Testing second-order perturbation theory for a three-term power-law potential in three dimensions

A particle in three dimensions has H = −∇² + V with V = r² − 2r/3 − 4/r (ħ²/2m = 1). E₀ is its lowest energy. Let C be the energy through second order in P = r² − 2r/3. First order is too high and the second-order term is negative, which suggests E₀ ≥ C. Prove or refute this.

Bounds are rounded outwards (lower ones down, upper ones up), and in the proof C is rounded towards E₀. Gaps and percentages come from the rounded numbers as printed.

The ground state has no node, so work among radial states. Here ∇²ψ = ψ″ + 2ψ′/r, with weight r².

Without P the state is φ = e^(−2r), at energy −4. Averaging over the normalized φ², ⟨rⁿ⁺¹⟩/⟨rⁿ⟩ = (n + 3)/4, so ⟨r⟩ = 3/4, ⟨r²⟩ = 3/4, ⟨r³⟩ = 15/16, ⟨r⁴⟩ = 45/32 and ⟨r⁵⟩ = 315/128. Then the first order is ⟨r² − 2r/3⟩ = 3/4 − 1/2 = 1/4. The correction gφ solves −∇²g + 4g′ = −r² + 2r/3 + 1/4, and matching powers gives g = −r³/12 − r²/24. The second order is
  ⟨g(P − 1/4)⟩ = ⟨−r⁵/12 + r⁴/72 + 7r³/144 + r²/96⟩ = −105/512 + 5/256 + 35/768 + 1/128 = −203/1536
so C = −4 + 1/4 − 203/1536 = −5963/1536 < −3.882.

Let E₁ be the next level in this sector. The Coulomb potential V₀ = −6/r has levels eₙ = −9/(n + 1)². Since
  r(V − V₀ − 11/5) = r³ − 2r²/3 − 11r/5 + 2 = r(r − 4/3)² + 2(r − 1)² + r/45 ≥ 0
min–max gives E₁ ≥ −9/4 + 11/5 = −1/20 > −1/4. If E₁ ≥ ρ, then (H − E₀)(H − ρ) ≥ 0, so a state of mean energy η < ρ and variance σ² gives Temple's bounds η − σ²/(ρ − η) ≤ E₀ ≤ η.

For ψ = φ = e^(−2r), (H + 4)ψ = (r² − 2r/3)φ. Averaging over the normalized φ², ⟨rⁿ⁺¹⟩/⟨rⁿ⟩ = (n + 3)/4, so ⟨r⟩ = 3/4, ⟨r²⟩ = 3/4, ⟨r³⟩ = 15/16 and ⟨r⁴⟩ = 45/32. Then
  (ψ, (H + 4)ψ) = ⟨r² − 2r/3⟩ = 3/4 − 1/2 = 1/4
  ‖(H + 4)ψ‖² = ⟨r⁴ − 4r³/3 + 4r²/9⟩ = 45/32 − 5/4 + 1/3 = 47/96
so η = −4 + 1/4 = −15/4 and σ² = 47/96 − (1/4)² = 41/96. Thus E₀ ≥ −15/4 − (41/96)/(−1/4 + 15/4) = −1301/336 > −3.873. That exceeds C, so the claim is true here.

So −3.873 ≤ E₀ ≤ −3.750, a gap of 2.6% of the kinetic energy (4.67). Numerically (uncertified) E₀ ≈ −3.8214. On the same scale the lower bound misses it by 1.1%, and the upper by 1.5%. C ≈ −3.8822 lies below the numerical E₀ by 1.3% of that scale.